# A lower bound from local energies: 6 electrons in 5 orbitals of thioformaldehyde with its C–H4 bond stretched to 2.45 Å

Thioformaldehyde (CH₂S, SMILES C=S), with its C–H4 bond stretched from 1.08 to 2.45 Å. Bond lengths in Å: C–S 1.61; C–H3 1.08. We keep 6 electrons in 5 atom-centred combinations of RHF/def2-SVP orbitals, and freeze the other 18. They are 1 = sp(C→H3), 2 = s(H3), 3 = sp(C→H4), 4 = s(H4), 5 = p(S). Only the Coulomb integrals (pp|qq) and the larger exchange integrals (pq|pq) are kept, and the mean field of the others is included in h. Off-diagonal elements of h that are smaller than 30 millihartree are dropped.

H = Σ h_pq E_pq + ½ Σ (pq|rs) (E_pq E_rs − δ_qr E_ps), where E_pq = a†_p↑ a_q↑ + a†_p↓ a_q↓. It is defined by these rounded integrals, in units of 10 millihartree, with h_pq = h_qp and (pq|rs) = (qp|rs) = (rs|pq). Any others are zero.
h11 = −249, h22 = −190, h33 = −228, h44 = −146, h55 = −173, h12 = −41, h13 = −6, h15 = 8, h23 = 6, h34 = −7, h35 = −10
(11|11) = 83, (11|22) = 51, (11|33) = 58, (11|44) = 21, (11|55) = 26, (22|22) = 80, (22|33) = 36, (22|44) = 17, (22|55) = 21, (33|33) = 62, (33|44) = 26, (33|55) = 27, (44|44) = 60, (44|55) = 15, (55|55) = 48
(13|13) = 6

Proved bounds are rounded outwards, and the gaps between them come from the printed numbers. Means, estimates and other approximate numbers below are rounded one at a time, so a list of them can miss its exact total in the last digit, and one that shows as zero may just be small. The bounds and gains that are used to compare choices come from unrounded coefficients, so a proof with rounded ones can differ from them. Choices that are combined are tuned again together, so their gains do not simply add.

The aim is to bound the lowest energy E with three up and three down electrons from below, using only a guess at the sizes of the ground state's amplitudes.

## A trial state

For an upper bound use a Gutzwiller state ψ. Start from the determinant with these molecular orbitals, given as unnormalized combinations of orbitals 1 to 5:
two electrons in each of (50, 45, 3, 1, −1), (1, −3, 20, 50, 6) and (−1, 1, 10, −12, 50)
Expand it in occupations of the original orbitals, and multiply each term by g_p for every doubly occupied p, with g = (0.95, 0.75, 0.9, 0.15, 0.6).
Let z1 be the number of electrons in orbital 1 minus one, m1 its up electrons minus its down electrons, and so on. Summing exactly over the determinants of ψ gives, after rounding,
⟨z⟩ ≈ (0.19, −0.16, 0.10, 0.05, 0.83)
⟨z²⟩ ≈ (0.44, 0.44, 0.25, 0.13, 0.83)
The off-diagonal elements of h contribute −98.05 to its energy and the rest of H −710.64, both rounded up, so E ≤ −808.69.

## One square for each pair of determinants

Choose any positive number u_I for each determinant I. If H connects I and J by the element t, take the vector v = u_J |I⟩ ± u_I |J⟩, with the sign of t. The nonnegative operator |t| v v†/(u_I u_J) has that same element, and has |t| u_J/u_I and |t| u_I/u_J on its diagonal. Subtracting one of these for every such pair leaves a diagonal operator, with the values
e_I = H_II − Σ_J |H_IJ| u_J/u_I, summed over J ≠ I.
So E is at least the lowest of these local energies, which is Barta's inequality. The off-diagonal elements of H are the h_pq, for an electron that moves between p and q, and the exchange integrals (pq|pq), for two opposite spins that change places or a pair that moves. Measure the local energies from −730, the lowest H_II, and write a determinant by what each orbital holds.

Taking every u = 1 gives Gershgorin's bound.

The lowest local energies are those of these determinants, and of any with the same sum:
|↑↓↑↓2⟩: 0 − 2·41 − 2·7 − 2·6 − 10 − 8 = −126
|↑↓↓↑2⟩: 6 − 2·41 − 3·6 − 2·7 − 10 − 8 = −126
|↑↓2↑↓⟩: 17 − 2·41 − 2·8 − 2·6 − 10 − 7 = −110
So E ≥ −730 − 126 = −856. The mean local energy, weighted by u², is about −39.32.
That mean is the energy of u itself when the signs are ignored, so no choice of u can give a bound above it.

## Improving the guess

Raising u for a determinant raises its own local energy and lowers its neighbours'. So u should grow where the local energy is lowest. Take u to be a product of factors g^f, like a Jastrow factor, where each f is a simple function of the occupations. These are the families to try:
- each orbital's charge: z1, z2, z3, z4, z5
- Gutzwiller factors: z1², z2², z3², z4², z5²
- spins across the strong hops: m1 m2
- charges across the strong hops: z1 z2
- both ends of a strong hop charged: z1² z2²
- other pairs of charges: z1 z3, z1 z5, z2 z3, z3 z4, z3 z5
- other coupled spins: m1 m3, m1 m5, m2 m3, m3 m4, m3 m5
A family is promising if it accounts for much of the variation in the local energy. So each round shows the share of its variance, weighted by u², that a least-squares fit gains from the family. But the bound depends only on the lowest local energies, so a family helps only if it tells those determinants from their neighbours. The last column is the lowest local energy with that family added, when all the g are tuned to make it highest (computed, not proved). We take the best by that column, for up to four rounds. After each choice we tune the g with a preference for values near 1, round them, and then adjust them in steps of 0.01 to raise the bound. That preference, as well as the rounding, can leave the bound below the value in the table.

## Round 1

| family | share of the variance | lowest local energy |
| --- | --- | --- |
| each orbital's charge | 43% | −118.2 |
| Gutzwiller factors | 24% | −110.1 |
| spins across the strong hops | 21% | −117.0 |
| charges across the strong hops | 34% | −118.5 |
| both ends of a strong hop charged | 6% | −118.5 |
| other pairs of charges | 11% | −116.8 |
| other coupled spins | 5% | −108.8 |

Take other coupled spins. Tuning, rounding and adjusting the g gives
u = 1.18^(m1 m3) · 0.93^(m1 m5) · 1.17^(m2 m3) · 0.59^(m3 m4) · 1.05^(m3 m5)

The lowest local energies are those of these determinants, and of any with the same sum, where the ratios are shown rounded:
|↑↓↑↓2⟩: 0 − 82·0.9915 − 26·0.5850 − 8·0.8898 − 10·0.5441 ≈ −109.07
|↑↓↓↑2⟩: 6 − 82·1.00855 − 26·0.59504 − 8·1.12381 − 10·0.63983 − 6·0.25429 ≈ −109.09
|↑↓2↓↑⟩: 17 − 82·1.07527 − 10·1.83807 − 6·1.63557 − 7·0.94431 − 6·0.47619 ≈ −108.83
So E ≥ −730 − 109.09 = −839.09. The mean local energy, weighted by u², is about −42.16.

## Round 2

| family | share of the variance | lowest local energy |
| --- | --- | --- |
| each orbital's charge | 55% | −107.0 |
| Gutzwiller factors | 27% | −104.3 |
| spins across the strong hops | 21% | −106.5 |
| charges across the strong hops | 37% | −107.6 |
| both ends of a strong hop charged | 11% | −107.2 |
| other pairs of charges | 18% | −106.0 |

Take Gutzwiller factors. Tuning, rounding and adjusting the g gives
u = 1.32^(m1 m3) · 0.91^(m1 m5) · 1.32^(m2 m3) · 0.71^(m3 m4) · 0.87^(m3 m5) · 0.93^(z1²) · 1.06^(z3²) · 0.99^(z4²) · 1.42^(z5²)

The lowest local energies are those of these determinants, and of any with the same sum, where the ratios are shown rounded:
|↑↓↓↑2⟩: 6 − 82·0.930 − 14·0.745 − 12·0.700 − 8·0.994 − 10·0.582 − 6·0.289 ≈ −104.60
|↑↓2↑↓⟩: 17 − 82·0.84630 − 16·1.20175 − 10·1.71698 − 7·1.07352 − 6·0.87575 − 6·0.49361 ≈ −104.53
|20022⟩: 33 − 82·1.0753 − 14·1.3421 − 20·0.7636 − 12·0.7685 − 6·1.0000 ≈ −104.46
So E ≥ −730 − 104.6 = −834.6. The mean local energy, weighted by u², is about −41.35.

## Round 3

| family | share of the variance | lowest local energy |
| --- | --- | --- |
| each orbital's charge | 45% | −95.9 |
| spins across the strong hops | 5% | −102.2 |
| charges across the strong hops | 52% | −98.1 |
| both ends of a strong hop charged | 3% | −99.0 |
| other pairs of charges | 16% | −96.2 |

Take each orbital's charge. Tuning, rounding and adjusting the g gives
u = 1.3^(m1 m3) · 0.92^(m1 m5) · 1.31^(m2 m3) · 0.73^(m3 m4) · 0.9^(m3 m5) · 1.03^(z1²) · 0.84^(z2²) · 1.12^(z3²) · 0.62^(z4²) · 0.78^(z5²) · 0.8^(z1) · 0.69^(z2) · 0.85^(z3) · 1.15^(z4) · 1.82^(z5)

The lowest local energies are those of these determinants, and of any with the same sum, where the ratios are shown rounded:
|↑↓↓↑2⟩: 6 − 41·0.9955 − 41·0.7405 − 8·0.8384 − 6·0.8879 − 10·0.5281 − 7·0.6806 − 6·0.7865 − 7·0.3718 − 6·0.3105 ≈ −96.44
|↑↓2↓↑⟩: 17 − 41·1.0904 − 41·0.8111 − 10·2.2034 − 7·0.8386 − 6·0.8854 − 6·0.3799 ≈ −96.46
|20220⟩: 97 − 82·0.9969 − 20·2.7233 − 16·3.0780 − 12·0.6587 ≈ −96.36
So E ≥ −730 − 96.46 = −826.46. The mean local energy, weighted by u², is about −64.00.

## Round 4

| family | share of the variance | lowest local energy |
| --- | --- | --- |
| spins across the strong hops | 15% | −93.3 |
| charges across the strong hops | 55% | −89.9 |
| both ends of a strong hop charged | 14% | −90.5 |
| other pairs of charges | 38% | −88.6 |

Take other pairs of charges. Tuning, rounding and adjusting the g gives
u = 1.29^(m1 m3) · 0.95^(m1 m5) · 1.29^(m2 m3) · 0.64^(m3 m4) · 0.9^(m3 m5) · 0.95^(z1²) · 0.89^(z2²) · 0.96^(z3²) · 0.45^(z4²) · 0.72^(z5²) · 0.81^(z1) · 0.63^(z2) · 1.08^(z3) · 1.03^(z4) · 1.77^(z5) · 1.3^(z1 z3) · 0.93^(z1 z5) · 1.47^(z2 z3) · 0.71^(z3 z4) · 0.84^(z3 z5)

The lowest local energies are those of these determinants, and of any with the same sum, where the ratios are shown rounded:
|↑↓↓↑2⟩: 6 − 41·1.0110 − 41·0.7071 − 8·0.8655 − 10·0.5481 − 6·0.5407 − 7·0.4421 − 7·0.3430 − 6·0.3728 − 6·0.2461 ≈ −89.30
|↑↑↓↓2⟩: 6 − 6·4.063 − 10·2.227 − 6·2.197 − 6·2.176 − 6·1.515 − 8·0.865 − 6·1.049 ≈ −89.19
|2↑02↓⟩: 43 − 7·5.0173 − 41·0.6783 − 8·2.5631 − 7·2.4422 − 6·1.6299 − 6·1.4244 − 6·0.8962 − 6·0.7682 − 10·0.3521 ≈ −89.36
So E ≥ −730 − 89.37 = −819.37. The mean local energy, weighted by u², is about −69.30.

## Where the slack is

The bound is about 10.68 below the upper bound. In ψ the squares account for 8.92 of that, and local energies above the lowest for 1.75. Rounding accounts for the remaining 0.01. A perfect u would make all the local energies equal, and give about −812.20 (computed, not proved), which is the lowest energy if every off-diagonal element of H is made negative. The rest of the way to E is the price of ignoring the signs, which can't all be favourable around every loop of moves.

## Result

So −819.37 ≤ E ≤ −808.69 is proved for this Hamiltonian. The window is 10.68 wide (about 107 millihartree). Diagonalizing in floating point gives E ≈ −809.00, which isn't part of the proof.